A two-dimensional donor in a disc with a magnetic field and a Robin wall: local-energy bounds

In effective atomic units, H = ½(−i∇ + A)² − 2/r acts in the 2D continuum region r < 0.25, with ∂ψ/∂r = −0.25ψ at r = 0.25. The vector potential A_φ = 32r describes a uniform field B = 64. States go as e^(imφ). Bound E, the second level with m = 0, from both sides. Levels are counted within that sector.

Bounds are rounded outwards (lower ones down, upper ones up). Gaps come from the printed numbers.

Here ½(m/r + A_φ)² = 512r².

Put r = 0.25x and write the radial function as f(x). On 0 < x < 1,
  Hf = [−8x f″ − 8f′ − (8 − 32x³)f]/x.
The boundary condition is f′(1) = −(1/16)f(1). Any such f with one simple node and a bounded local energy e = Hf/f is the second eigenfunction of H − e, with eigenvalue 0, so E lies between the extremes of e. The node is put at x = 14/25. For e to stay finite, f needs f′(0) = −f(0) (the cusp) and f″(14/25) = −(25/14)f′(14/25).

The simplest choice is f = 58448572 − 58448572x − 203003731x² + 260092225x³ − 78618750x⁴ = (14 − 25x)(4174898 + 3280277x − 8642629x² + 3144750x³). Then e = (497407712 − 333386968x + 108438736x² + 104968864x³ − 276564128x⁴ + 100632000x⁵)/(4174898 + 3280277x − 8642629x² + 3144750x³), which is least near x = 0.48 and greatest at x = 0, so 88.1 ≤ E ≤ 119.2.

Degree 6 allows:
  f = (14 − 25x)(12152 + 9548x − 17098x² − 10811x³ + 16567x⁴ − 4550x⁵) = 170128 − 170128x − 478072x² + 276096x³ + 502213x⁴ − 477875x⁵ + 113750x⁶,
  f′ = −170128 − 956144x + 828288x² + 2008852x³ − 2389375x⁴ + 682500x⁵,
  f″ = −956144 + 1656576x + 6026556x² − 9557500x³ + 3412500x⁴,
  x·Hf = 16659328x − 16054336x² − 61047936x³ + 86113200x⁴ − 44235304x⁵ + 7925072x⁶ + 16070816x⁷ − 15292000x⁸ + 3640000x⁹,
  e = (1189952 + 978176x − 2613824x² + 1483400x³ − 510736x⁴ − 345952x⁵ + 530144x⁶ − 145600x⁷)/(12152 + 9548x − 17098x² − 10811x³ + 16567x⁴ − 4550x⁵).
Expand both polynomials in x^j(1 − x)^(7 − j):
j | numerator | denominator | ratio
0 | 1189952 | 12152 | 97.92
1 | 9307840 | 94612 | 98.38
2 | 28244224 | 295382 | 95.62
3 | 44735240 | 472239 | 94.73
4 | 40496464 | 418623 | 96.74
5 | 20545632 | 207717 | 98.91
6 | 5369232 | 54219 | 99.03
7 | 565560 | 5808 | 97.38
The denominators are positive, so f has no other zero and e is a weighted mean of the ratios. Rows 3 and 6 prove 94.73 ≤ E ≤ 99.03. Subdivision sharpens that to 96.21 ≤ E ≤ 98.32, with e least near x = 0.41.

The next level in the sector is Δ ≈ 271 higher. Polynomials that share a numerical solution's node, near x = 0.5588, are fitted to flatten e about its energy. Checked exactly, they give:
degree | lower | upper | gap/Δ | seconds
6 | 96.90 | 97.84 | 0.0035 | 0.01
8 | 97.472 | 97.489 | 6.3e-5 | 0.02
10 | 97.48037 | 97.48068 | 1.1e-6 | 0.02
12 | 97.4805162 | 97.4805246 | 3.1e-8 | 0.03

At E ≈ 97.48 the eigenfunction's series begins 1 − x − 2.80x² + 1.66x³ + 2.28x⁴ − 1.06x⁵, and f/170128 begins 1 − x − 2.81x² + 1.62x³ + 2.95x⁴ − 2.81x⁵. The printed f of degree 6 has ⟨r⟩ ≈ 0.1353, against 0.1360 for the eigenfunction (both uncertified). Its bounds are 0.0078 Δ apart, while its mean energy is only 8.3e-6 Δ below E (from unrounded values). With the node held at 14/25, the fit of degree 12 gives only 96.7 ≤ E ≤ 98.2, a gap of 0.0055 Δ.

Local-energy bounds on the same level as the outer wall moves:
outer wall's r | lower | upper
0.175 | 199.34 | 199.35
0.225 | 118.82 | 118.83
0.25 | 97.48 | 97.49
0.325 | 68.31 | 68.32